The Hartree–Fock weight in N-methylacetamide, from energy moments

N-Methylacetamide, C₃H₇NO, has the SMILES CNC(C)=O, whose order numbers its heavy atoms. The conformer taken has these (x, y, z) in Å: C1 (0.01, 0.37, 1.87), N2 (0.05, −0.31, 0.58), C3 (0.02, 0.40, −0.59), C4 (−0.01, −0.45, −1.86), O5 (−0.01, 1.62, −0.61), H on C1 (0.83, 1.09, 1.95), H on C1 (−0.93, 0.91, 2.00), H on C1 (0.10, −0.38, 2.66), H on N2 (0.03, −1.32, 0.56), H on C4 (−1.05, −0.64, −2.15), H on C4 (0.47, 0.12, −2.66), H on C4 (0.50, −1.41, −1.74). Ĥ is the Coulomb Hamiltonian of 30 electrons (10 more are frozen) in 16 orbitals: 6a² 7a² 8a² 9a² 10a² 11a² 12a² 13a² 14a² 15a² 16a² 17a² 18a² 19a² 20a² of Hartree–Fock (RHF) in cc-pVDZ, and the lowest of the 12 virtual combinations closest to the STO-3G space. Its rounded integrals define a finite-basis problem, not the continuum one. Energies are in mEh, with totals counted from E(RHF) = −247.026 Eh. The Fock levels are 6a −1371 (57% on O5), 7a −1219 (48% on N2), 8a −1010 (36% on C4), 9a −926 (36% on H), 10a −781 (40% on N2), 11a −682, 12a −642 (32% on O5), 13a −626 (23% on H), 14a −579 (42% on H), 15a −575 (34% on O5), 16a −551 (36% on H), 17a −541 (40% on H), 18a −496 (35% on O5), 19a −412 (73% on O5), 20a −384 (58% on N2) and 21a 285 (59% on C3). Percentages are uncertified weights of orbitals on atoms (all H together) and, below, of vectors in excitations i → a of the RHF determinant (only the largest are listed).

ψ is the lowest of 136 ¹A states (in C₁), with energy E₀. Bound w = |⟨Φ|ψ⟩|², for the RHF determinant Φ, from its Lanczos coefficients a_k (diagonal) and b_k, which encode its energy moments, and a sharp floor under the second level. Bounds are rounded outwards. Widths are taken from the printed bounds; other table entries, intermediate steps and diagnostics use unrounded values.

As exceptions, (V/D)², the share of the variance and the share of the slack come from the printed numbers.

The second ¹A level (91% 19a → 21a), rounded down, is β = 255. A verified Cholesky factorization of Ĥ − β plus a rank-one term proves that only ψ lies below it (this step needs the whole matrix, and is not timed below). So w is Φ's whole weight below 255. These are the heaviest excitations in ψ, each with the norm V and mean energy D of its part of ĤΦ, and the first-order weight (V/D)² (all uncertified):
excitation | coupling V | energy D | (V/D)² | weight in ψ
18a² → 21a² | 72 | 1062 | 0.0046 | 0.0048
20a² → 21a² | 68 | 968 | 0.0049 | 0.0044
18a 20a → 21a² | 47 | 1037 | 0.0021 | 0.0031
13a 18a → 21a² | 61 | 1295 | 0.0022 | 0.0029
18a → 21a | 0 | – | 0 | 0.00099

Their V² make up 66% of the variance, b₁² = 153.94². With a₁ = 0, Cantelli's inequality gives w ≥ 255²/(255² + 153.94²) ≈ 0.732. Next, a₂ = 1340.12, so the Ritz values are 670.06 ∓ √(670.06² + 153.94²) = −17.46 and 1357.58. As E₀ is below the first, averaging (Ĥ − 1357.58)² in Φ gives w ≤ (153.94² + 1357.58²)/1375.04² ≈ 0.988 (Gauss). For the other side, the pivots of the Lanczos matrix minus β start from d₁ = −255, with d₂ = 1340.12 − 255 + 153.94²/255 = 1178.1. Closing the chain with a* = β + b₂²/d₂ = 255 + 575.17²/1178.1 = 535.8 makes β an eigenvalue, with the levels −30.2, 255 and 1651.1 (Gauss–Radau) and the lowest eigenvector (1, −0.1959, 0.1991). No spectrum with these moments has less weight below β (Chebyshev–Markov–Stieltjes), so w ≥ 1/(1 + 0.1959² + 0.1991²) ≈ 0.927.

Repeating this for 7 steps (0.3 ms to find a_k and b_k), the lowest levels also enclose E₀ (Lehmann, Ritz). The last column uses the uncertified w = 0.97978:
k | a_k | b_k | d_k | a* | E₀ ≥ | E₀ ≤ | w ≥ | w ≤ | width/(1 − w)
1 | 0 | 154 | −255 | 162 | −93.0 | 0 | 0.732 | 1 | 13
2 | 1340 | 575 | 1178 | 536 | −30.2 | −17.4 | 0.927 | 0.988 | 3.0
3 | 2096 | 656 | 1560 | 531 | −21.3 | −19.6 | 0.9731 | 0.9828 | 0.48
4 | 1219 | 604 | 688 | 785 | −20.61 | −20.19 | 0.9775 | 0.9809 | 0.17
5 | 1622 | 585 | 836 | 664 | −20.431 | −20.339 | 0.97907 | 0.97999 | 0.045
6 | 2061 | 661 | 1397 | 568 | −20.375 | −20.359 | 0.97965 | 0.97983 | 0.0089
7 | 1679 | 669 | 1111 | 658 | −20.3663 | −20.3634 | 0.979757 | 0.979796 | 0.0019

At k = 3, 69% of the slack is in the lower bound, whose spectrum puts 0.012 at 255. The true second level has 1.5×10⁻⁸, and the heaviest excited levels have 0.0023 at 499 (41% 18a → 21a), 0.0034 at 1065 (17% 11a 19a → 21a²) and 0.0024 at 1079 (19% 11a 19a → 21a²), uncertified. Lowering β to 117 or 35 would leave w ≥ 0.952 or 0.837. Knowing E₀ = −20.36 would give Eckart's w ≥ 255/275.36 ≈ 0.926, and Gordon's w ≤ 1/(1 + (20.36/153.94)²) ≈ 0.983, and then [0.9728, 0.9809] at k = 2, [0.9785, 0.9800] at k = 3 and [0.97944, 0.97981] at k = 4.

Varying N2–C3 (moving its two sides rigidly), with new orbitals each time:
N2–C3 | b₁ | a₂ | b₂ | β | w ≥ (Cantelli) | w at k = 2 | w later | heaviest excitation
1.20 Å | 147 | 1454 | 573 | 298 | 0.803 | [0.952, 0.991] | [0.9838, 0.9857] at k = 4 | 0.67% 20a² → 21a²
1.37 Å | 154 | 1340 | 575 | 255 | 0.732 | [0.927, 0.988] | [0.9775, 0.9809] at k = 4 | 0.48% 18a² → 21a²
1.60 Å | 161 | 1249 | 576 | 223 | 0.658 | [0.896, 0.985] | [0.9706, 0.9755] at k = 4 | 1.1% 18a² → 21a²
1.80 Å | 164 | 1212 | 573 | 210 | 0.619 | [0.879, 0.983] | [0.9699, 0.9714] at k = 5 | 1.4% 18a² → 21a²
2.20 Å | 176 | 960 | 551 | 52 | 0.080 | [0.410, 0.970] | [0.9358, 0.9382] at k = 7 | 3.8% 19a² → 21a²

So w falls at each step up to 1.60 Å.